A parabolic quantum dot with Rashba coupling in a magnetic field

An electron in the continuum plane has H = ½π² + 4.5r² + 1.5(σ_xπ_y − σ_yπ_x) − 0.1σ_z, with π = p + 1.25(−y, x) for a field B = 2.5, Pauli matrices σ and ħ = m = e = 1. Enclose E, the lowest level with J = L_z + σ_z/2 = 3/2.

Bounds, including intermediate ones, are rounded outwards (lower ones down, upper ones up). Relative gaps and percentages come from the printed numbers.

The Fock–Darwin frequencies are Ω = √(9 + 1.5625) = 3.25 and Ω ± B/2 = 4.5 and 2. With n₊ and n₋ circular quanta, L_z = n₊ − n₋ and the energy is 3.25 + 4.5n₊ + 2n₋ − 0.1σ_z. The coupling raises n₊ while turning ↑ to ↓, with the squared element (1.5·4.5)²(n₊ + 1)/3.25 = (729/52)(n₊ + 1), and raises n₋ while turning ↓ to ↑, with (36/13)(n₋ + 1). The sector is a chain with energies aᵢ and bonds bᵢ from i to i + 1:
i | n₊, n₋, spin | aᵢ | bᵢ²
0 | 1, 0, ↑ | 7.65 | 729/26
1 | 2, 0, ↓ | 12.35 | 36/13
2 | 2, 1, ↑ | 14.15 | 2187/52
3 | 3, 1, ↓ | 18.85 | 72/13
4 | 3, 2, ↑ | 20.65 | 729/13
5 | 4, 2, ↓ | 25.35 | 108/13
6 | 4, 3, ↑ | 27.15 | 3645/52
7 | 5, 3, ↓ | 31.85 | 144/13

Read as a gauge field, the coupling costs 2.25, and the diamagnetic inequality gives H ≥ 3 − 2.25 − 0.1 = 0.65. Completing a square on each mode instead leaves 3.25 − 0.1 − 81/26 for ↑ and 3.25 + 0.1 − 18/13 for ↓, so H ≥ 9/260.

Cutting the chain gives upper bounds. For lower bounds, Cauchy–Schwarz trades each bond b of the tail for shifts −w and −b²/w of its two sites. If the tail then stays above ε, there are at most as many levels below ε as negative pivots dᵢ = aᵢ − ε − bᵢ²/dᵢ₊₁.

Keep 3 sites, with w alternating between 3 and 0.43 from b₂ on. Site 3 becomes 18.85 − 0.43 − (2187/52)/3 ≥ 4.400, and site 4 becomes 20.65 − 3 − (72/13)/0.43 ≥ 4.769. Every two sites these rise by 1.8 and 0.060. At ε = 4.087:
  d₂ = 10.063 − 3 ≈ 7.063
  d₁ = 8.263 − (36/13)/7.063 ≈ 7.870924
  d₀ = 3.563 − (729/26)/7.870924 ≈ 0.00072
With no negative pivots, E ≥ 4.087. The plain cut at ε = 4.124 has
  d₂ = 10.026
  d₁ = 8.226 − (36/13)/10.026 ≈ 7.9498
  d₀ = 3.526 − (729/26)/7.9498 ≈ −0.00094
With one negative pivot, E ≤ 4.124.

Keep 6 sites, with w alternating between 0.43 and 2.6 from b₅ on. Site 6 becomes 27.15 − 2.6 − (108/13)/0.43 ≥ 5.2297853, and site 7 becomes 31.85 − 0.43 − (3645/52)/2.6 ≥ 4.4599408. Every two sites these rise by 0.060 and 1.1. At ε = 4.0886904:
  d₅ = 21.2613096 − 0.43 ≈ 20.83131
  d₄ = 16.5613096 − (729/13)/20.83131 ≈ 13.869356
  d₃ = 14.7613096 − (72/13)/13.869356 ≈ 14.3619788
  d₂ = 10.0613096 − (2187/52)/14.3619788 ≈ 7.1329045
  d₁ = 8.2613096 − (36/13)/7.1329045 ≈ 7.87307634
  d₀ = 3.5613096 − (729/26)/7.87307634 ≈ 0.00000010
With no negative pivots, E ≥ 4.0886904. The plain cut at ε = 4.0886958 has
  d₅ = 21.2613042
  d₄ = 16.5613042 − (729/13)/21.261304 ≈ 13.923793
  d₃ = 14.7613042 − (72/13)/13.923793 ≈ 14.3635346
  d₂ = 10.0613042 − (2187/52)/14.3635346 ≈ 7.13321627
  d₁ = 8.2613042 − (36/13)/7.13321627 ≈ 7.873087908
  d₀ = 3.5613042 − (729/26)/7.873087908 ≈ −0.000000064
With one negative pivot, E ≤ 4.0886958.

In exact arithmetic, with gaps relative to the oscillator energy 3.25:
sites | first w | lower | upper | relative gap | seconds
1 | 3.6 | 4.0 | 7.7 | 1.1 | 0.04
2 | 0.43 | 4.07 | 4.21 | 0.043 | 0.05
3 | 3 | 4.087 | 4.124 | 0.011 | 0.04
4 | 0.43 | 4.0885 | 4.0900 | 4.6e-4 | 0.04
5 | 2.7 | 4.08868 | 4.08891 | 7.1e-5 | 0.04
6 | 0.43 | 4.0886904 | 4.0886958 | 1.7e-6 | 0.04
8 | 0.43 | 4.0886907796 | 4.0886907895 | 3.0e-9 | 0.04

The eigenstate's weights on sites 0 to 5 are about 0.67470, 0.30519, 0.01661, 0.00339, 9.7e-5 and 1.3e-5 (uncertified). They give ⟨σ_z⟩ ≈ 0.383. Second-order perturbation theory from site 0 gives 7.65 − (729/26)/4.7 ≈ 1.684, which is below the best lower bound by 74% of 3.25.

The lowest level at six values of J:
J | without the coupling | lower | upper
3/2 | 7.65 | 4.08869 | 4.08870
1/2 | 3.15 | 0.97598 | 0.97599
−1/2 | 3.35 | 1.65181 | 1.65182
−3/2 | 5.35 | 3.00810 | 3.00811
−5/2 | 7.35 | 4.50711 | 4.50712
−7/2 | 9.35 | 6.08132 | 6.08133
Of these, J = 1/2 is the lowest. Any other J has n₊ ≥ 2 or n₋ ≥ 4, so its quanta carry at least 8. Completing squares with a share 0.6 of that energy absorbs the coupling, and leaves at least 3.25 + 0.4·8 + min(−0.1 − (81/26)/0.6, 0.1 − (18/13)/0.6) ≥ 1.157, so J = 1/2 is the ground state.